Diamagnetism and the Landau bound combined

(a) A particle in the plane has H = Π² + V, where Π = p − A and ħ = 2m = 1. The field curl A is B = 6r², and V = r⁴ + 2r². Enclose its lowest energy E₀ over all angular momenta.
(b) As in (a), with B = 8r².

Bounds are rounded outwards (lower ones down, upper ones up). Gaps and percentages come from the rounded numbers as printed.

(a) As [Π₁, Π₂] = iB, Π² − B is a square. By the diamagnetic inequality also Π² ≥ div W − W² for any radial field W, with div W = W′ + W/r. Mixing them in shares θ and 1 − θ gives H ≥ U = V + θB + (1 − θ)(div W − W²).

θ = 1 has U = r⁴ + 8r², and so E₀ ≥ 0.

θ = 0 with W = r²/6 + 5r/3 has
  U = r⁴ + 2r² + (−r⁴/36 − 5r³/9 − 25r²/9 + r/2 + 10/3) = 35r⁴/36 − 5r³/9 − 7r²/9 + r/2 + 10/3
  U − 10/3 = 35r⁴/36 − 5r³/9 − 7r²/9 + r/2 = r(r − 3/4)²(35r/36 + 8/9) + r³/72 + 5r²/576 ≥ 0
so E₀ ≥ 10/3 > 3.333.

θ = 1/4 with W = r²/6 + 7r/3 has
  U = r⁴ + 2r² + (1/4)·6r² + (3/4)(−r⁴/36 − 7r³/9 − 49r²/9 + r/2 + 14/3) = 47r⁴/48 − 7r³/12 − 7r²/12 + 3r/8 + 7/2
  U − 7/2 = 47r⁴/48 − 7r³/12 − 7r²/12 + 3r/8 = r(r − 2/3)²(47r/48 + 67/99) + (1/22)r(r − 23/18)² ≥ 0
so E₀ ≥ 7/2 = 3.5.

Upper bound. Take A azimuthal, of size 3r³/2. Radial states see the potential 9r⁶/4 + r⁴ + 2r². Take ψ = (1 + r²)φ with φ = e^(−2r²), so that ψ′/φ = −4r³ − 2r. Averaging over the normalized φ², ⟨rⁿ⁺²⟩/⟨rⁿ⟩ = (n + 2)/8, so ⟨r²⟩ = 1/4, ⟨r⁴⟩ = 1/8, ⟨r⁶⟩ = 3/32, ⟨r⁸⟩ = 3/32 and ⟨r¹⁰⟩ = 15/128. Then
  norm = ⟨r⁴ + 2r² + 1⟩ = 1/8 + 1/2 + 1 = 13/8
  kinetic = ⟨16r⁶ + 16r⁴ + 4r²⟩ = 3/2 + 2 + 1 = 9/2
  potential = ⟨9r¹⁰/4 + 11r⁸/2 + 25r⁶/4 + 5r⁴ + 2r²⟩ = 135/512 + 33/64 + 75/128 + 5/8 + 1/2 = 1275/512
and E₀ ≤ (9/2 + 1275/512)/(13/8) = 3579/832 < 4.302.

So 3.500 ≤ E₀ ≤ 4.302, a gap of 24% of ⟨Π²⟩ (3.30). Numerically (uncertified) E₀ ≈ 4.2835. On the same scale the lower bounds 0.000, 3.333 and 3.500 miss it by 130%, 29% and 24%, and the upper by 0.56%.

(b) θ = 1 has U = r⁴ + 10r², and so E₀ ≥ 0.

θ = 0 with W = r²/6 + 5r/3 has
  U = r⁴ + 2r² + (−r⁴/36 − 5r³/9 − 25r²/9 + r/2 + 10/3) = 35r⁴/36 − 5r³/9 − 7r²/9 + r/2 + 10/3
  U − 10/3 = 35r⁴/36 − 5r³/9 − 7r²/9 + r/2 = r(r − 3/4)²(35r/36 + 8/9) + r³/72 + 5r²/576 ≥ 0
so E₀ ≥ 10/3 > 3.333.

θ = 1/3 with W = r²/4 + 11r/4 has
  U = r⁴ + 2r² + (1/3)·8r² + (2/3)(−r⁴/16 − 11r³/8 − 121r²/16 + 3r/4 + 11/2) = 23r⁴/24 − 11r³/12 − 3r²/8 + r/2 + 11/3
  U − 11/3 = 23r⁴/24 − 11r³/12 − 3r²/8 + r/2 = (23/24)r²(r − 1)² + r(r − 2/3)² + r/18 ≥ 0
so E₀ ≥ 11/3 > 3.666.

Upper bound. Take A azimuthal, of size 2r³. Radial states see the potential 4r⁶ + r⁴ + 2r². Take ψ = (1 + 2r²)φ with φ = e^(−5r²/2), so that ψ′/φ = −10r³ − r. Averaging over the normalized φ², ⟨rⁿ⁺²⟩/⟨rⁿ⟩ = (n + 2)/10, so ⟨r²⟩ = 1/5, ⟨r⁴⟩ = 2/25, ⟨r⁶⟩ = 6/125, ⟨r⁸⟩ = 24/625 and ⟨r¹⁰⟩ = 24/625. Then
  norm = ⟨4r⁴ + 4r² + 1⟩ = 8/25 + 4/5 + 1 = 53/25
  kinetic = ⟨100r⁶ + 20r⁴ + r²⟩ = 24/5 + 8/5 + 1/5 = 33/5
  potential = ⟨16r¹⁰ + 20r⁸ + 16r⁶ + 9r⁴ + 2r²⟩ = 384/625 + 96/125 + 96/125 + 18/25 + 2/5 = 2044/625
and E₀ ≤ (33/5 + 2044/625)/(53/25) = 6169/1325 < 4.656.

So 3.666 ≤ E₀ ≤ 4.656, a gap of 26% of ⟨Π²⟩ (3.76). Numerically (uncertified) E₀ ≈ 4.6248. On the same scale the lower bounds 0.000, 3.333 and 3.666 miss it by 123%, 34% and 26%, and the upper by 0.83%.